Band bottom of a rectangular array of quantum dots with plane group p2mm

A particle in the infinite continuum has H = −∇²/(4π²) + V. The cell is spanned by perpendicular vectors of lengths 1 and 1.5. With centres in fractional coordinates, V = −8 in squares of side 0.14 (parallel to the axes) centred at (0.3, 0.3), (0.3, 0.7), (0.7, 0.3) and (0.7, 0.7); V = −8 in squares of side 0.28 (parallel to the axes) centred at (1/4, 0) and (3/4, 0); and V = 0 elsewhere. Bound its least energy E₀.

Bounds are rounded outwards (lower ones down, upper ones up), and each term in a sum's upper bound is rounded up. Percentage widths come from the printed numbers.

The squares fill f = 4×0.14²/1.5 ≈ 0.05227 and 2×0.28²/1.5 ≈ 0.10453 of the cell. So ⟨V⟩ ≈ −1.2544, its variance is σ² ≈ 8.462, and −8 ≤ E₀ ≤ −1.25. Wave vectors are listed in the reciprocal basis, so exp(2πi G·r) is periodic for integers G = (h, j), and |G|² = h² + (4/9)j². The ground state is periodic, and every wave but the constant has kinetic energy t = |G|² ≥ 4/9. Temple's bound fails, since 4/9 − 8 doesn't exceed ⟨V⟩. Capping all those t at 4/9 lowers H to 4/9 + V minus 4/9 times the projector on the constant. So E is a lower bound if 4/9 + V − E is positive, with harmonic mean at least 4/9. At E = −7.63 that mean is 1/(0.05227/(4/9 − 0.37) + 0.10453/(4/9 − 0.37) + 0.8432/(4/9 + 7.63)) ≈ 0.452.

The Fourier coefficients are V(G) = Σ V f F S, where F is the product of sin x/x at x = π × side × each Cartesian component of G, and S is the mean of exp(−2πi G·r) over the centres. Let w sum |V(G)|² over a set of equivalent G, so that by Parseval the w total σ². Off the constant, H ≥ t − 8, so by the Schur complement any E below −68/9 with Σ w/(t − 8 − E) ≤ ⟨V⟩ − E is a lower bound. Try E = −7.75, with F and w calculated from unrounded values:

G | count | t | F | S | w | w/(t − 0.25) ≤
(0, 1) | 2 | 4/9 | 0.986, 0.944 | −0.309, 1 | 0.8759 | 4.505
(1, 0) | 2 | 1 | 0.968, 0.876 | −0.309, 0 | 0.0313 | 0.042
(1, 1) | 4 | 13/9 | 0.954, 0.827 | 0.095, 0 | 0.00581 | 0.005
(0, 2) | 2 | 16/9 | 0.944, 0.786 | −0.809, 1 | 0.229 | 0.150
(1, 2) | 4 | 25/9 | 0.914, 0.688 | 0.25, 0 | 0.0365 | 0.015
(2, 0) | 2 | 4 | 0.876, 0.558 | −0.809, −1 | 1.165 | 0.311
(0, 3) | 2 | 4 | 0.876, 0.558 | 0.809, 1 | 1.165 | 0.311
(2, 1) | 4 | 40/9 | 0.863, 0.527 | 0.25, −1 | 0.4910 | 0.118

The remaining 4.462, or 53% of σ², has t ≥ 5 and adds at most 0.940. The total, 6.397, is under ⟨V⟩ − E ≥ 6.495, so E₀ ≥ −7.75, which is worse than −7.63.

Now keep all waves below t = Λ, and write [g] for a function's matrix in them. Schur's bound subtracts ([V²] − [V]²)/(Λ − 8 − E) from [V]. Capping the kinetic energy at Λ replaces [V] by [1/(Λ + V − E)]⁻¹ − Λ + E, since a positive g is at least [1/g]⁻¹. Either way, E is a lower bound if t plus that matrix has no eigenvalue below E.

waves | Λ | Ritz (upper) | Schur | capped | width/(⟨V⟩ − E₀) | time
1 | 4/9 | −1.25 | −8.70 | −7.63 | 174% | 4 ms
9 | 16/9 | −2.46 | −8.76 | −6.75 | 117% | 6 ms
27 | 52/9 | −4.20 | −6.76 | −5.41 | 33% | 7 ms
65 | 136/9 | −4.85 | −5.15 | −5.06 | 5.7% | 12 ms
199 | 388/9 | −4.909 | −4.955 | −4.950 | 1.1% | 62 ms
599 | 128 | −4.9183 | −4.9274 | −4.9272 | 0.24% | 0.6 s

So −4.9272 ≤ E₀ ≤ −4.9183. From 65 waves on, the width falls about as Λ^−1.5. The Ritz state has kinetic energy 1.9, and 0.012% and 86% of its weight in the two sets of squares, which fill 5.2% and 10%.

Second-order perturbation theory has Σw/t ≈ 1.971 + 0.031 + 0.004 + 0.129 + 0.013 + 0.291 + 0.291 + 0.110, plus at most 0.893. Its energy, in [−4.99, −4.09], isn't placed on either side of E₀ by these bounds.

At other strengths:

V scaled by | ⟨V⟩ | capped, one wave | E₀ from 199 waves
−1 | 1.25 | 0.06 | [0.378, 0.385]
0.25 | −0.31 | −1.65 | [−0.604, −0.600]
1 | −1.25 | −7.63 | [−4.950, −4.909]
4 | −5.02 | −31.63 | [−27.76, −27.51]